An expectation value from energy bounds for a quadratic-plus-quartic potential in three dimensions

(a) A particle in three dimensions has H = −∇² + V with V = r⁴/4 + 2r² (ħ²/2m = 1). E₀ is its lowest energy. Enclose ⟨r²⟩₀, the average in the eigenstate of energy E₀.
(b) E₀ is its lowest energy with angular momentum ℓ = 1. The rest is as in (a).
(c) E₀ is its lowest energy with angular momentum ℓ = 3. The rest is as in (a).

Bounds are rounded outwards (lower ones down, upper ones up). Gaps and percentages come from the rounded numbers as printed.

(a) The ground state has no node, so work among radial states. Here ∇²ψ = ψ″ + 2ψ′/r, with weight r².

If H + λO ≥ e, then E₀ + λ⟨O⟩₀ ≥ e. With an upper bound on E₀, each sign of λ bounds ⟨O⟩₀ from one side. Here O = r². Take ψ = (1 + r²/5)φ with φ = e^(−r²), so that ψ′/φ = −2r³/5 − 8r/5. Averaging over the normalized φ², ⟨rⁿ⁺²⟩/⟨rⁿ⟩ = (n + 3)/4, so ⟨r²⟩ = 3/4, ⟨r⁴⟩ = 15/16, ⟨r⁶⟩ = 105/64 and ⟨r⁸⟩ = 945/256. Then
  norm = ⟨r⁴/25 + 2r²/5 + 1⟩ = 3/80 + 3/10 + 1 = 107/80
  kinetic = ⟨4r⁶/25 + 32r⁴/25 + 64r²/25⟩ = 21/80 + 6/5 + 48/25 = 1353/400
  potential = ⟨r⁸/100 + 9r⁶/50 + 21r⁴/20 + 2r²⟩ = 189/5120 + 189/640 + 63/64 + 3/2 = 14421/5120
and E₀ ≤ (1353/400 + 14421/5120)/(107/80) < 4.635. That decimal is used below.

For real W(r), integrating ‖ψ′ + Wψ‖² by parts gives H = A†A + U, with A = d/dr + W and U = V + div W − W², where div W = W′ + 2W/r (it is enough to treat ψ that vanish near r = 0). As A†A ≥ 0, H ≥ inf U, and a number lies under U if the difference can be written with no negative term.

With λ = 1/2, V becomes r⁴/4 + 5r²/2. For W = 7r/4,
  div W = 21/4 and W² = 49r²/16
  U = r⁴/4 − 9r²/16 + 21/4
  U − 74/15 = r⁴/4 − 9r²/16 + 19/60 = (1/4)(r² − 9/8)² + 1/3840 ≥ 0
so H + (1/2)O ≥ 74/15 > 4.933. Hence ⟨O⟩₀ ≥ (74/15 − 4.635)/(1/2) = 179/300 > 0.596.

With λ = −1/2, V becomes r⁴/4 + 3r²/2. For W = r²/10 + 41r/30,
  div W = 2r/5 + 41/10 and W² = r⁴/100 + 41r³/150 + 1681r²/900
  U = 6r⁴/25 − 41r³/150 − 331r²/900 + 2r/5 + 41/10
  U − 65/16 = r(r − 6/5)²(6r/25 + 227/750) + (293/22500)(r − 3/2)² + 121r/37500 + 41/5000 ≥ 0
so H − (1/2)O ≥ 65/16 > 4.062. Hence ⟨O⟩₀ ≤ (65/16 − 4.635)/(−1/2) = 229/200 = 1.145.

So 0.596 ≤ ⟨r²⟩₀ ≤ 1.145, a gap of 76% of the observable's standard deviation (0.719). Numerically (uncertified) ⟨r²⟩₀ ≈ 0.9071. On the same scale the lower bound misses it by 43%, and the upper by 33%.

(b) Writing ψ = rYf(r), with Y a spherical harmonic, makes f a radial function in 5 dimensions, with ∇²f = f″ + 4f′/r and weight r⁴.

Take f = (1 + r²/5)φ with φ = e^(−r²), so that f′/φ = −2r³/5 − 8r/5. Averaging over the normalized φ², ⟨rⁿ⁺²⟩/⟨rⁿ⟩ = (n + 5)/4, so ⟨r²⟩ = 5/4, ⟨r⁴⟩ = 35/16, ⟨r⁶⟩ = 315/64 and ⟨r⁸⟩ = 3465/256. Then
  norm = ⟨r⁴/25 + 2r²/5 + 1⟩ = 7/80 + 1/2 + 1 = 127/80
  kinetic = ⟨4r⁶/25 + 32r⁴/25 + 64r²/25⟩ = 63/80 + 14/5 + 16/5 = 543/80
  potential = ⟨r⁸/100 + 9r⁶/50 + 21r⁴/20 + 2r²⟩ = 693/5120 + 567/640 + 147/64 + 5/2 = 29789/5120
and E₀ ≤ (543/80 + 29789/5120)/(127/80) = 64541/8128 < 7.941. That decimal is used below.

For real W(r), integrating ‖f′ + Wf‖² by parts gives H = A†A + U, with A = d/dr + W and U = V + div W − W², where div W = W′ + 4W/r (it is enough to treat f that vanish near r = 0).

With λ = 1/2, V becomes r⁴/4 + 5r²/2. For W = 13r²/160 + 69r/40,
  div W = 39r/80 + 69/8 and W² = 169r⁴/25600 + 897r³/3200 + 4761r²/1600
  U = 6231r⁴/25600 − 897r³/3200 − 761r²/1600 + 39r/80 + 69/8
  U − 853/100 = (r − 4/3)²(6231r²/25600 + 59r/160 + 29/1920) + (23/384)(r − 16/15)² ≥ 0
so H + (1/2)O ≥ 853/100 = 8.53. Hence ⟨O⟩₀ ≥ (853/100 − 7.941)/(1/2) = 589/500 = 1.178.

With λ = −1/2, V becomes r⁴/4 + 3r²/2. For W = r²/8 + 17r/12,
  div W = 3r/4 + 85/12 and W² = r⁴/64 + 17r³/48 + 289r²/144
  U = 15r⁴/64 − 17r³/48 − 73r²/144 + 3r/4 + 85/12
  U − 141/20 = (r − 3/2)²(15r²/64 + 67r/192 + 29/2304) + r/384 + 77/15360 ≥ 0
so H − (1/2)O ≥ 141/20 = 7.05. Hence ⟨O⟩₀ ≤ (141/20 − 7.941)/(−1/2) = 891/500 = 1.782.

So 1.178 ≤ ⟨r²⟩₀ ≤ 1.782, a gap of 68% of the observable's standard deviation (0.882). Numerically (uncertified) ⟨r²⟩₀ ≈ 1.4464. On the same scale the lower bound misses it by 30%, and the upper by 38%.

(c) Writing ψ = r³Yf(r), with Y a spherical harmonic, makes f a radial function in 9 dimensions, with ∇²f = f″ + 8f′/r and weight r⁸.

Take f = (1 + 3r²/8)φ with φ = e^(−9r²/8), so that f′/φ = −27r³/32 − 3r/2. Averaging over the normalized φ², ⟨rⁿ⁺²⟩/⟨rⁿ⟩ = 2(n + 9)/9, so ⟨r²⟩ = 2, ⟨r⁴⟩ = 44/9, ⟨r⁶⟩ = 1144/81 and ⟨r⁸⟩ = 11440/243. Then
  norm = ⟨9r⁴/64 + 3r²/4 + 1⟩ = 11/16 + 3/2 + 1 = 51/16
  kinetic = ⟨729r⁶/1024 + 81r⁴/32 + 9r²/4⟩ = 1287/128 + 99/8 + 9/2 = 3447/128
  potential = ⟨9r⁸/256 + 15r⁶/32 + 7r⁴/4 + 2r²⟩ = 715/432 + 715/108 + 77/9 + 4 = 8999/432
and E₀ ≤ (3447/128 + 8999/432)/(51/16) < 14.984. That decimal is used below.

For real W(r), integrating ‖f′ + Wf‖² by parts gives H = A†A + U, with A = d/dr + W and U = V + div W − W², where div W = W′ + 8W/r (it is enough to treat f that vanish near r = 0).

With λ = 1, V becomes r⁴/4 + 3r². For W = r²/12 + 23r/12,
  div W = 5r/6 + 69/4 and W² = r⁴/144 + 23r³/72 + 529r²/144
  U = 35r⁴/144 − 23r³/72 − 97r²/144 + 5r/6 + 69/4
  U − 428/25 = r(r − 31/20)²(35r/144 + 125/288) + (1013/11520)(r − 6/5)² + 187r/115200 + 27/8000 ≥ 0
so H + O ≥ 428/25 = 17.12. Hence ⟨O⟩₀ ≥ (428/25 − 14.984) = 267/125 > 2.13.

With λ = −1, V becomes r⁴/4 + r². For W = r²/8 + 11r/8,
  div W = 5r/4 + 99/8 and W² = r⁴/64 + 11r³/32 + 121r²/64
  U = 15r⁴/64 − 11r³/32 − 57r²/64 + 5r/4 + 99/8
  U − 195/16 = (r − 7/4)²(15r²/64 + 61r/128 + 3351/56320) + (1/14080)(r − 69/8)² ≥ 0
so H − O ≥ 195/16 > 12.18. Hence ⟨O⟩₀ ≤ (195/16 − 14.984)/(−1) = 5593/2000 < 2.80.

So 2.13 ≤ ⟨r²⟩₀ ≤ 2.80, a gap of 61% of the observable's standard deviation (1.09). Numerically (uncertified) ⟨r²⟩₀ ≈ 2.422. On the same scale the lower bound misses it by 27%, and the upper by 35%.